A Delsarte–Yudin test of the harmonic frame {0, 1, 3, 6, 10} modulo 18 as a ground state of 1/r⁴ on ℂP⁴

N = 18 pure states of a system with 5 levels act as classical particles. Unit vectors x and y have the distance r = √(1 − |⟨x,y⟩|²). The energy E sums 1/r⁴ over all 153 pairs, and E₀ is its minimum. The candidate is the states with amplitudes ω^(ja)/√5, where ω = exp(2πi/18), a runs over 0, 1, 3, 6, 10, and j = 0, …, 17.

Bounds are rounded outwards (lower ones down, upper ones up). Unlike other decimals, differences from a bound (also as percentages) use its printed value.

Among the a, the differences 1, 2, …, 9 modulo 18 occur 1, 1, 2, 1, 1, 1, 1, 1, 2 times. So |Σ ω^(ja)|² = 4, 4, 1, 4, 4, 7, 4, 4, 1 for j = 1, …, 9, and dividing by 25 gives the squared overlaps.

With t = |⟨x,y⟩|², a pair has f(t) = 1/(1 − t)². The zonal polynomials of ℂP⁴ are P₁ = (5t − 1)/4, P₂ = (21t² − 12t + 1)/10, P₃ = (84t³ − 84t² + 21t − 1)/20, P₄ = (330t⁴ − 480t³ + 216t² − 32t + 1)/35, P₅ = (1287t⁵ − 2475t⁴ + 1650t³ − 450t² + 45t − 1)/56, … Decimals are calculated from unrounded values, and then rounded.
t | partners n | f | P₁ | P₂ | P₃ | P₄ | P₅
1/25 | 3 | 625/576 | −1/5 | 173/3125 | −1129/78125 | 2791/2734375 | 0.0032035
4/25 | 12 | 625/441 | −1/20 | −239/6250 | 8651/312500 | −3797/390625 | −0.00086900
7/25 | 2 | 625/324 | 1/10 | −223/3125 | 1081/156250 | 36391/2734375 | −0.0081600
So E/N = ½ Σ n f = 6126875/508032. The candidate's structure factors S_k = 1 + Σ n P_k are S₁ = 0, S₂ = 1764/3125, S₃ = 101772/78125, S₄ = 0.91304, S₅ = 0.98286, so it's a 1-design. Any configuration's S_k are sums of squares, and for h = Σ c_k P_k,
2E/N = 18c₀ − h(1) + Σ n (f − h) + Σ_(k≥1) c_k S_k.
A bound needs h ≤ f and c₁, c₂, … ≥ 0.

Interpolating f at its own 1/25, 1/25, 4/25, 4/25, 7/25, 7/25 gives Newton coefficients 625/576, 15625/6912, 4.22894, 6.86516, 12.5014, 21.4831, and h = 1.88708 + 6.03053 P₁ + 9.33721 P₂ + 8.3072 P₃ + 4.15826 P₄ + 0.934772 P₅. It proves E₀/N ≥ 1.65, and misses the candidate by (c₂S₂ + c₃S₃ + c₄S₄ + c₅S₅)/2 ≈ 10.4.

With S₁ = 0 the 17 partners have the mean t = 13/85, so Jensen's inequality suggests a tangent there. At t = 13/85, f = 7225/5184 and f′ = 614125/186624, so the tangent is h = 36125/23328 + (122825/46656) P₁. The slack f − h = (7225/186624)(t − 13/85)²(121 − 85t)/(1 − t)² is nonnegative on [0, 1). Hence E₀/N ≥ (18c₀ − h(1))/2 = (18 × 36125/23328 − 7225/1728)/2, and
11.846 ≤ E₀/N ≤ 12.061.

These bounds differ by 0.215, which is 4.4% of the 4.94 saved over random positions. Of the slack, 44.3% comes from t = 1/25, 0.8% from t = 4/25 and 54.9% from t = 7/25. The candidate is not a ground state: numerical descent reaches a verified E/N ≤ 11.858, which is below the candidate's E/N by 0.202, or 94% of the gap. So 11.846 ≤ E₀/N ≤ 11.858.